Lowest energy at 5 flux quanta per cell in a hexagonal lattice with plane group p3

A spinless charge in the infinite plane has H = (−i∇ − A)² + V, with

V = 0.05 C₁ − 0.05 C₂ + 0.05 C₃
C₁ = cos x + cos y + cos(x − y)
C₂ = sin(2x − y) − sin(x − 2y) − sin(x + y)
C₃ = sin 2x − sin 2y − sin(2x − 2y)

The coordinates are the phases bᵢ·r of the cell's reciprocal basis, so ∇² = ∂x² + ∂x∂y + ∂y², with energies in units of ħ²b₁²/2m. Reciprocal vectors G = (h, j) have integer entries, and |G|² = h² + hj + j². Lengths are in units of 1/b₁. The field B = curl A is uniform, and B times the cell's area is 2π × 5. Bound the bottom E₀ of the spectrum.

Bounds are rounded outwards (lower ones down, upper ones up) unless marked ≈, and the factors exp(−X/2) and √(1 − exp(−X)) below are rounded up. Percentages come from the printed numbers.

The cell's area is 4π²/√0.75, so B ≈ 0.6891611, and without V the Landau levels are (2n + 1)B. Term by term V ≥ −(0.05×3 + 0.05×3 + 0.05×3) = −0.45, and subdividing the cell proves V ≥ v = −0.205. Hence E₀ ≥ B + v ≥ 0.4841. By the diamagnetic inequality, E₀ is also at least its value with no field, which plane waves put above −0.0058. To mix the two, let K = (−i∇ − A)² ≥ B and write H = 0.9K + (0.1K + V). The bracket is at least the bottom of −0.1∇² + V, which plane waves put above −0.0427. So E₀ ≥ 0.9B − 0.0427 ≥ 0.5775, better than either.

Let P project on the lowest Landau level. It turns a wave exp(iG·r) into exp(−X/2) times a unitary, with X = |G|²/2B. These are the waves of V and V²:

wave | G² | sum of coefficients' sizes ≤ | X | exp(−X/2) ≤
C₁ | 1 | 3 | 0.726 | 0.696
C₂ | 3 | 3 | 2.18 | 0.337
C₃ | 4 | 3 | 2.90 | 0.235
C₄ = sin x − sin y − sin(x − y) | 1 | 3 | 0.726 | 0.696
C₆ = cos 2x + cos 2y + cos(2x − 2y) | 4 | 3 | 2.90 | 0.235
C₇ = cos(3x − y) + cos(2x − 3y) + cos(x + 2y) | 7 | 3 | 5.08 | 0.079
C₉ = cos(3x − 2y) + cos(2x + y) + cos(x − 3y) | 7 | 3 | 5.08 | 0.079
C₁₀ = sin(3x − 2y) − sin(2x + y) − sin(x − 3y) | 7 | 3 | 5.08 | 0.079
C₁₁ = cos 3x + cos 3y + cos(3x − 3y) | 9 | 3 | 6.53 | 0.039
C₁₂ = sin 3x − sin 3y − sin(3x − 3y) | 9 | 3 | 6.53 | 0.039
C₁₃ = cos(4x − 2y) + cos(2x − 4y) + cos(2x + 2y) | 12 | 3 | 8.71 | 0.013
C₁₄ = cos(4x − y) + cos(3x − 4y) + cos(x + 3y) | 13 | 3 | 9.43 | 0.009
C₁₅ = cos(4x − 3y) + cos(3x + y) + cos(x − 4y) | 13 | 3 | 9.43 | 0.009
C₁₆ = cos 4x + cos 4y + cos(4x − 4y) | 16 | 3 | 11.6 | 0.004

So ‖PVP‖ ≤ 0.15×0.696 + 0.15×0.337 + 0.15×0.235 = 0.1902. Each wave leaks out of the level with amplitude √(1 − exp(−X)), so the squared coupling to higher levels is at most (0.15×0.719 + 0.15×0.942 + 0.15×0.973)² ≤ 0.1562. It's also at most ‖PV²P‖, and
V² = 0.01125 + 0.0025 C₁ + 0.0025 C₄ − 0.00125 C₆ + 0.0025 C₇ − 0.0025 C₉ − 0.005 C₁₀ + 0.0025 C₁₁ + 0.0025 C₁₂ + 0.00125 C₁₃ + 0.0025 C₁₄ − 0.0025 C₁₅ − 0.00125 C₁₆
makes that at most 0.01125 + 0.0075×0.696 + 0.0075×0.696 + 0.00375×0.235 + 0.0075×0.079 + 0.0075×0.079 + 0.015×0.079 + 0.0075×0.039 + 0.0075×0.039 + 0.00375×0.013 + 0.0075×0.009 + 0.0075×0.009 + 0.00375×0.004 ≤ 0.0258. The two blocks of H are at least B − 0.1902 ≥ 0.49896 and 3B + v ≥ 1.86248. The 2×2 matrix with that diagonal and squared coupling 0.0258 gives E₀ ≥ 0.4802, which is no improvement. From above, the level's Gaussian state damps each wave by exp(−X). Centred at (2/3, 4/3)π, where C₁ ≈ −1.50, C₂ ≈ 0 and C₃ ≈ −2.60, it gives E₀ ≤ 0.6458.

The unitaries for (1, 0) and (0, 1) commute up to exp(±2πi × 1/5), so they reduce to 5×5 clock and shift matrices, times phases exp(iθ₁) and exp(iθ₂). Now let P keep N levels. At each θ, Ritz's method gives an upper bound. Any E < (2N + 1)B + v is a lower one if no eigenvalue falls below it on subtracting [PV²P − (PVP)²]/[(2N + 1)B + v − E] (Schur). The best state's energy is stationary in θ, so a grid of half-spacing δ misses it by at most ½Σ|V(G)|(|h| + |j|)²δ² ≈ 1.30δ², an allowance that the lower bounds include.

N | (2N + 1)B + v | E₀ ≥ | E₀ ≤ | width/(B − E₀) | allowance for θ | time
1 | 1.86 | 0.6182 | 0.6238 | 8.3% | 2.0×10⁻⁵ | 0.4 s
2 | 3.24 | 0.6209 | 0.6234 | 3.7% | 2.0×10⁻⁵ | 0.4 s
4 | 6.00 | 0.62179 | 0.62219 | 0.59% | 2.0×10⁻⁵ | 0.5 s
8 | 11.51 | 0.621863 | 0.621888 | 0.037% | 2.0×10⁻⁵ | 1.2 s

So 0.621863 ≤ E₀ ≤ 0.621888, and the lattice lowers the energy by between 0.067273 and 0.067299. The lowest level's upper bound alone finds 97% of the proved 0.067273. At other fields:

flux quanta | B | E₀ | B − E₀
0 | 0 | [−0.0058, −0.0057] | [0.0057, 0.0058]
3 | 0.413497 | [0.3645, 0.3646] | [0.0488, 0.0490]
5 | 0.6891611 | [0.621863, 0.621888] | [0.067273, 0.067299]
10 | 1.37832 | [1.2814, 1.2816] | [0.0967, 0.0970]